Extinction rate of a population with splitting, coalescence and erosion

Each site of an infinite chain is empty (0) or holds a particle (1). Strings of adjacent sites change as follows:
1 → 0 at rate 1
010 → 101 at rate 0.5
11 → 10 and 11 → 01 at rate 1 each
10 → 00 and 01 → 00 at rate 1 each
Bound the gap α above the empty state: the supremum of the rates at which the mean particle number decays exponentially from every finite start.

Bounds are rounded outwards (lower ones down, upper ones up). Percentages come from the printed bounds.

Let [w] count the occurrences of a pattern w, with * for any site, and let a prime denote the expected rate of change. Empty sites can be eliminated, as in [10] = [1] − [11]. Then
[1]′ = −2.5[1] − [11] + 0.5[111]

Lower bounds. These equations need not close. It is enough to find a combination F, at least a multiple of the particle number, with F′ ≤ −γF in every finite configuration; then α ≥ γ.
- F = [1] has F′ = −2.5[1] − [11] + 0.5[111]. On the configurations 1, 11, 101, 111, 1001, 1011, 1101, 1111, −F′/F is 2.50, 3.00, 2.50, 3.00, 2.50, 2.83, 2.83, 3.00. In general −F′ − 2.5F = 0.5[11] + 0.5[011] ≥ 0, so α ≥ 2.5.

Upper bounds. Ending the process once its particles span more than 3 sites only speeds the decay. The shapes 1, 11, 101, 111 then have the generator G = [[−3.5,0,0.5,0], [6,−6,0,0], [6,0,−7,0], [0,6,3,−9]]. The vector f = (5, 9, 7, 12) has −Gf = (14, 24, 19, 33) ≤ 2.80f, so α ≤ 2.80. Widths 2, 4, 6, 9, 12 with f optimized give 3.50, 2.579, 2.5316, 2.52902, 2.52898 (the last in 3 s).

An F with F′ ≥ −γF likewise gives α ≤ γ. Linear programs over the patterns up to each length, verified in integers, give:
length | α ≥ | α ≤ | seconds
1 | 2.500 | 3.00 | 0.2
2 | 2.500 | 2.69 | 0.2
3 | 2.5244 | 2.570 | 0.2
4 | 2.5272 | 2.5378 | 0.2
5 | 2.52889 | 2.5310 | 0.3
6 | 2.52896 | 2.52942 | 0.7
8 | 2.52897 | 2.52901 | 27

So 2.52897 ≤ α ≤ 2.52898, a width of under 0.001% of the upper bound. Counts of single sites reach 99% of the upper bound.